The spectral gap from a supersymmetric partner

(a) On the line let W = 2x³ + 3x + 3/2 and H₋ = −d²/dx² + W² − W′. Its gap Δ is the slowest relaxation rate of the diffusion dX = −2W(X)dt + √2·dB. Bound Δ.
(b) As in (a), with W = 2x³ + 3x + 2.

Bounds are rounded outwards (lower ones down, upper ones up). Percentages come from the rounded numbers as printed.

(a) With Q = d/dx + W, H₋ = Q†Q annihilates the normalizable exp(−∫W). QQ† has the same spectrum without that zero, so Δ is the lowest level of H = QQ† = −d²/dx² + V, with V = W² + W′. Here V = 4x⁶ + 12x⁴ + 6x³ + 15x² + 9x + 21/4.

As H = H₋ + 2W′ and
  2W′ − 6 = 12x² ≥ 0
the Bakry–Émery bound is Δ ≥ 6.

For real w(x), integrating ‖ψ′ + wψ‖² by parts gives H = A†A + U, with A = d/dx + w and U = V + w′ − w². As A†A ≥ 0, Δ ≥ inf U, and a number lies under U if the difference can be written with no negative term.

With w = bx + a, U = 4x⁶ + 12x⁴ + 6x³ + (15 − b²)x² + (9 − 2ab)x − a² + b + 21/4, and inf U is largest near a = 1.16 and b = 4.23. For w = 13x/3 + 7/6,
  w′ = 13/3 and w² = 169x²/9 + 91x/9 + 49/36
  U = 4x⁶ + 12x⁴ + 6x³ − 34x²/9 − 10x/9 + 74/9
  U − 5662/729 = (x − 1/3)²[(x + 1/2)²[4(x − 1/6)² + 6] + (68/9)(x + 7/12)²] + 10x²/27 ≥ 0
so Δ ≥ 5662/729 > 7.766.

With w = kx³ + bx + a, U = (4 − k²)x⁶ + (12 − 2bk)x⁴ + (6 − 2ak)x³ + (−b² + 3k + 15)x² + (9 − 2ab)x − a² + b + 21/4, and inf U is largest near a = 1.07, b = 4.21 and k = 1.38. For w = 7x³/5 + 21x/5 + 16/15,
  w′ = 21x²/5 + 21/5 and w² = 49x⁶/25 + 294x⁴/25 + 224x³/75 + 441x²/25 + 224x/25 + 256/225
  U = 51x⁶/25 + 6x⁴/25 + 226x³/75 + 39x²/25 + x/25 + 7481/900
  U − 83/10 = (9/275)(x + 11/18)² + x²(x + 2/3)²[(51/25)(x − 2/3)² + 79/75] + x²(x + 181/225)² + 5029x²/556875 ≥ 0
so Δ ≥ 83/10 = 8.3.

No orthogonality is needed for an upper bound on the partner. Take ψ = φ = e^(−8(x + 1/4)²/3), so that ψ′/φ = −16x/3 − 4/3. Averaging over the normalized φ², x is Gaussian with mean −1/4 and variance 3/32, so ⟨x⟩ = −1/4, ⟨x²⟩ = 5/32, ⟨x³⟩ = −11/128, ⟨x⁴⟩ = 67/1024 and ⟨x⁶⟩ = 1403/32768. Then
  kinetic = ⟨256x²/9 + 128x/9 + 16/9⟩ = 40/9 − 32/9 + 16/9 = 8/3
  potential = ⟨4x⁶ + 12x⁴ + 6x³ + 15x² + 9x + 21/4⟩ = 1403/8192 + 201/256 − 33/64 + 75/32 − 9/4 + 21/4 = 47387/8192
and Δ ≤ 8/3 + 47387/8192 < 8.452.

So 8.300 ≤ Δ ≤ 8.452, a gap of 1.8% of Δ itself. Numerically (uncertified) Δ ≈ 8.3977. On the same scale the lower bounds 6.000, 7.766 and 8.300 miss it by 29%, 7.5% and 1.2%, and the upper by 0.65%.

(b) Here V = 4x⁶ + 12x⁴ + 8x³ + 15x² + 12x + 7.

As H = H₋ + 2W′ and
  2W′ − 6 = 12x² ≥ 0
the Bakry–Émery bound is Δ ≥ 6.

With w = ax², U = 4x⁶ + (12 − a²)x⁴ + 8x³ + 15x² + (2a + 12)x + 7, and inf U is largest near a = −4.44. For w = −4x²,
  w′ = −8x and w² = 16x⁴
  U = 4x⁶ − 4x⁴ + 8x³ + 15x² + 4x + 7
  U − 6515/972 = 4x⁶ − 4x⁴ + 8x³ + 15x² + 4x + 289/972 = (x + 1/6)²[(x + 5/6)²[4(x − 1)² + 8/9] + 2(x + 5/3)² + 19/27] + (85/36)(x + 1/9)² ≥ 0
so Δ ≥ 6515/972 > 6.70.

Take ψ = φ = e^(−5(x + 1/3)²/2), so that ψ′/φ = −5x − 5/3. Averaging over the normalized φ², x is Gaussian with mean −1/3 and variance 1/10, so ⟨x⟩ = −1/3, ⟨x²⟩ = 19/90, ⟨x³⟩ = −37/270, ⟨x⁴⟩ = 883/8100 and ⟨x⁶⟩ = 12377/145800. Then
  kinetic = ⟨25x² + 50x/3 + 25/9⟩ = 95/18 − 50/9 + 25/9 = 5/2
  potential = ⟨4x⁶ + 12x⁴ + 8x³ + 15x² + 12x + 7⟩ = 12377/36450 + 883/675 − 148/135 + 19/6 − 4 + 7 = 122437/18225
and Δ ≤ 5/2 + 122437/18225 < 9.22.

So 6.70 ≤ Δ ≤ 9.22, a gap of 28% of Δ itself. Numerically (uncertified) Δ ≈ 9.138. On the same scale the lower bounds 6.00 and 6.70 miss it by 34% and 27%, and the upper by 0.90%.